Do 5pσ and 5fδ cross in NaH¹¹⁺?

An electron in ℝ³ has H = −½Δ − 11/r_A − 1/r_B in atomic units, with A and B fixed R apart. In ξ = (r_A+r_B)/R and η = (r_B−r_A)/R, the level 5pσ has axial angular momentum m = 0, 3 nodes in ξ and one node in η, and 5fδ has m = 2, one node in ξ and one node in η (the names are those of the united atom). Are their energies E(R) ever equal?

Bounds are rounded outwards (lower ones down, upper ones up). The column "apart by at least" and the percentage come from the printed bounds.

5pσ starts from charge 12's 5p as −72/25 − 1.690R². 4sσ and 5pσ never cross, so at large R they end at −121/32 (n = 4 on A) and −121/50 (n = 5 on A), 5pσ with parabolic numbers n₁ = 3, n₂ = 1. There it is about −121/50 − 1/R + 15/(11R²).
5fδ starts from charge 12's 5f as −72/25. 4dδ and 5fδ never cross, so at large R they end at −121/32 (n = 4 on A) and −121/50 (n = 5 on A), 5fδ with parabolic numbers n₁ = 1, n₂ = 1. There it is about −121/50 − 1/R.
These series put 5pσ lower at small R and 5fδ lower at large R.

With E = −2p²/R², 2r_Ar_B(H−E) is the sum of X = −∂(ξ²−1)∂ + m²/(ξ²−1) + p²(ξ²−1) − 12Rξ on ξ > 1 and Y = −∂(1−η²)∂ + m²/(1−η²) + p²(1−η²) − 10Rη on |η| < 1. 5pσ pairs X's fourth eigenvalue α with Y's second β, and 5fδ the second with the second. As α + β grows with p and vanishes at the level, a level is above a trial energy exactly when its α + β > 0 there. On Laguerre and Legendre series, X and Y are diagonal plus a sum of squares. Dropping the squares beyond a cut gives exact floors under α and β, and zeroing the coefficients beyond it gives ceilings.
At R = 0.4 and p = 0.4805, 5pσ has α ≤ −2.77 and β ≤ 2.75, so α + β ≤ −0.02; 5fδ has α ≥ −12.11 and β ≥ 12.14, so α + β ≥ 0.03. So 5pσ < −2(0.4805/0.4)² < 5fδ.
At R = 0.6 and p = 0.718, 5pσ has α ≥ −2.87 and β ≥ 2.94, so α + β ≥ 0.07; 5fδ has α ≤ −12.39 and β ≤ 12.33, so α + β ≤ −0.06. So 5fδ < −2(0.718/0.6)² < 5pσ.
Hence they cross between 0.4 and 0.6. At 0.6, cuts at N Laguerre and L Legendre terms give:
N | L | 5fδ | 5pσ | apart by at least | time
5 | 3 | [−3.04, −2.86] | [−4.08, −2.76] | overlap | 10 ms
6 | 5 | [−2.88, −2.87] | [−3.46, −2.84] | overlap | 10 ms
7 | 5 | [−2.88, −2.87] | [−3.13, −2.84] | overlap | 10 ms
8 | 5 | [−2.876, −2.875] | [−2.863, −2.847] | 0.012 | 20 ms
10 | 5 | [−2.8753, −2.8751] | [−2.8507, −2.8473] | 0.0244 | 10 ms
10 | 7 | [−2.8752, −2.8751] | [−2.8476, −2.8475] | 0.0275 | 10 ms

Bisecting [0.4, 0.6], with cuts that enclose each level to 1/30 of their difference before rounding:
R | 5pσ | 5fδ | lower | N, L (each the larger of the two levels')
0.5 | [−2.8697, −2.8696] | [−2.8775, −2.8774] | 5fδ | 10, 6
0.45 | [−2.8813, −2.8812] | [−2.8783, −2.8782] | 5pσ | 10, 6
0.48 | [−2.8743, −2.8742] | [−2.8779, −2.8777] | 5fδ | 10, 6
0.46 | [−2.87892, −2.87889] | [−2.87812, −2.87811] | 5pσ | 10, 6
0.47 | [−2.8766, −2.8765] | [−2.8780, −2.8779] | 5fδ | 10, 6
0.465 | [−2.87775, −2.87774] | [−2.87804, −2.87803] | 5fδ | 10, 7
0.462 | [−2.87844, −2.87843] | [−2.87809, −2.87808] | 5pσ | 10, 7
0.464 | [−2.877974, −2.877973] | [−2.878052, −2.878051] | 5fδ | 10, 7
0.463 | [−2.87821, −2.87820] | [−2.87807, −2.87806] | 5pσ | 10, 7
A crossing lies in [0.463, 0.464], a range of 0.22%. The product RE falls as R grows, by the virial theorem, so the energy there is between 0.464×(−2.878)/0.463 ≥ −2.885 and 0.463×(−2.8782)/0.464 ≤ −2.871, using long cuts for 5pσ's floor at 0.464 and its ceiling at 0.463.

There, uncertified, 5pσ has kinetic energy 2.77, ⟨ξ⟩ = 4.00 and ⟨η⟩ = −0.04 in its eigenfunctions of X and Y, and 5fδ has 2.87, 6.47 and 0.01, so the slopes differ by 0.10/0.463 ≈ 0.22.

Since RE falls, on a stretch [x, y] the difference 5pσ − 5fδ is at least (y × 5pσ's floor at y − x × 5fδ's ceiling at x)/y:
on [1.171, 1.2], (1.171×2.842 − 1.2×2.757)/1.2 ≥ 0.0163;
on [1.143, 1.171], (1.143×2.845 − 1.171×2.761)/1.171 ≥ 0.0159;
on [1.116, 1.143], (1.116×2.847 − 1.143×2.764)/1.143 ≥ 0.0157;
on [1.09, 1.116], (1.09×2.849 − 1.116×2.767)/1.116 ≥ 0.0156;
on [1.065, 1.09], (1.065×2.851 − 1.09×2.77)/1.09 ≥ 0.0156;
on [1.041, 1.065], (1.041×2.852 − 1.065×2.773)/1.065 ≥ 0.0147;
on [1.018, 1.041], (1.018×2.854 − 1.041×2.776)/1.041 ≥ 0.0149;
on [0.6, 0.6039], (0.6×2.875 − 0.6039×2.847)/0.6039 ≥ 0.00943.
With 37 more such stretches, not shown, that excludes a crossing from 0.6 to 1.2.